Stark shift of 3-cyanofuran at 1 kV/cm

Treat 3-cyanofuran (SMILES N#Cc1ccoc1) as a rigid rotor with principal axes a, b and c, ignoring nuclear spin. Its calculated dipole (B3LYP/def2-SVPD) is 4.02 D along the a axis and 0.38 D along the b axis. With no angular momentum about the field, a state is a function of the field's direction n = (x, y, z) in the frame (a, b, c). In GHz, with its rounded rotational constants, a coupling of 0.5034 per D·kV/cm and L = −i n×∇ on the unit sphere,

H = 9.3 L_x² + 1.93 L_y² + 1.6 L_z² − 2.02x − 0.19y.

Bound its lowest eigenvalue E, and how well 1 kV/cm orients the dipole. All claims are about this model, not about experiment.

Bounds, including derived ones and any figure marked "at least", are rounded outwards (lower ones down, upper ones up), and the field term's minimum is rounded down. Gaps and percentages come from the printed bounds.

The field term alone gives E ≥ −2.02892. To use the kinetic energy, take Barta's bound E ≥ min Hψ/ψ with ψ = exp(k·n). The linear part of this local energy is (3.53k_x − 2.02)x + (10.9k_y − 0.19)y, when k_z = 0, and the rest is −9.3(n×k)_x² − 1.93(n×k)_y² − 1.6(n×k)_z². Cancelling the linear part, with k ≈ (0.572, 0.0174, 0), proves E ≥ −0.635. The better choice k = (0.47, 0.016, 0) has

Hψ/ψ ≈ −0.3609x − 0.0156y − 0.0004x² + 0.0241xy − 0.3534y² − 0.4287z².

Add 0.429(x² + y² + z² − 1), which is zero, and complete the squares:

0.4286(x + 0.02807y − 0.421)² + 0.07522(y − 0.03635)² + 0.0002822z² − 0.5051.

Done in exact fractions, this gives E ≥ −0.506.

From above, k = (0.53, 0.02, 0) has |⟨n⟩| = coth 2|k| − 1/(2|k|) = 0.329616, with |k| = 0.530377, and energy (0.329616/0.530377)(1.765·0.53² + 5.45·0.02² − 2.02·0.53 − 0.19·0.02). Hence E ≤ −0.3582.

For a convergent ladder, keep the spherical harmonics up to J, and within the rest replace the field term by its minimum, about −2.02892. That lowers H and leaves only shell J + 1 coupled; higher shells lie above 1.6(J + 2)(J + 3) − 2.02892. At J = 0 the coupled levels solve E = −2.02²/[3(1.501 − E)] − 0.19²/[3(8.871 − E)], the rest of shell 1 lies at 9.201, and the bound is the least of all these.

J | lower | Ritz (upper) | gap/|E| | time
0 | −0.64 | 0 | 178% | 5 ms
1 | −0.362 | −0.351 | 3.1% | 5 ms
2 | −0.359979 | −0.359935 | 0.012% | 5 ms
3 | −0.35997427 | −0.35997420 | 1.9×10⁻⁵% | 8 ms
4 | −0.35997426 | −0.35997425 | 2.8×10⁻⁶% | 8 ms

So the exponentials miss E by 41% from below and 0.49% from above, and the ladder passes them at J = 1 and J = 2. Second-order perturbation theory, −(2.02²/3.53 + 0.19²/10.9)/3 = −0.3864, is too low by at least 0.026. Harmonic libration about the field, with quanta 2.548 and 2.845, gives half their sum less 2.02892, or 0.6676, too high by at least 1.0. Taken alone, the dipole along a gives [−0.35897, −0.35896] and the dipole along b gives [−0.0011040, −0.0011039]; their sum is too low by at least 8.9×10⁻⁵.

E is concave in the field, and its slope against the relative field is −√(2.02² + 0.19²)⟨cos⟩, for the angle between dipole and field. At 0.99 and 1.01 kV/cm it is at least −0.353256 and −0.366746, against at most −0.359974 midway. So (−0.353256 + 0.359974)/0.01 ≤ √(2.02² + 0.19²)⟨cos⟩ ≤ (−0.359974 + 0.366746)/0.01, and for 3-cyanofuran ⟨cos⟩ lies in [0.3311, 0.3338]. The last Ritz state has ⟨n⟩ = (0.333, 0.011, 0), uncertified, for a dipole along (0.996, 0.094, 0). The next eigenvalue of this H, 3.53 above E without a field, lies in [3.733299, 3.733300] by the last row's matrices, which is 4.09327 to 4.09328 above it.

Gaps and ratios use the printed bounds unless stated. Intermediate decimals and uncertified values are each rounded from full precision. The comparisons with E use the table's best bounds, which are tighter than the worked exponentials'.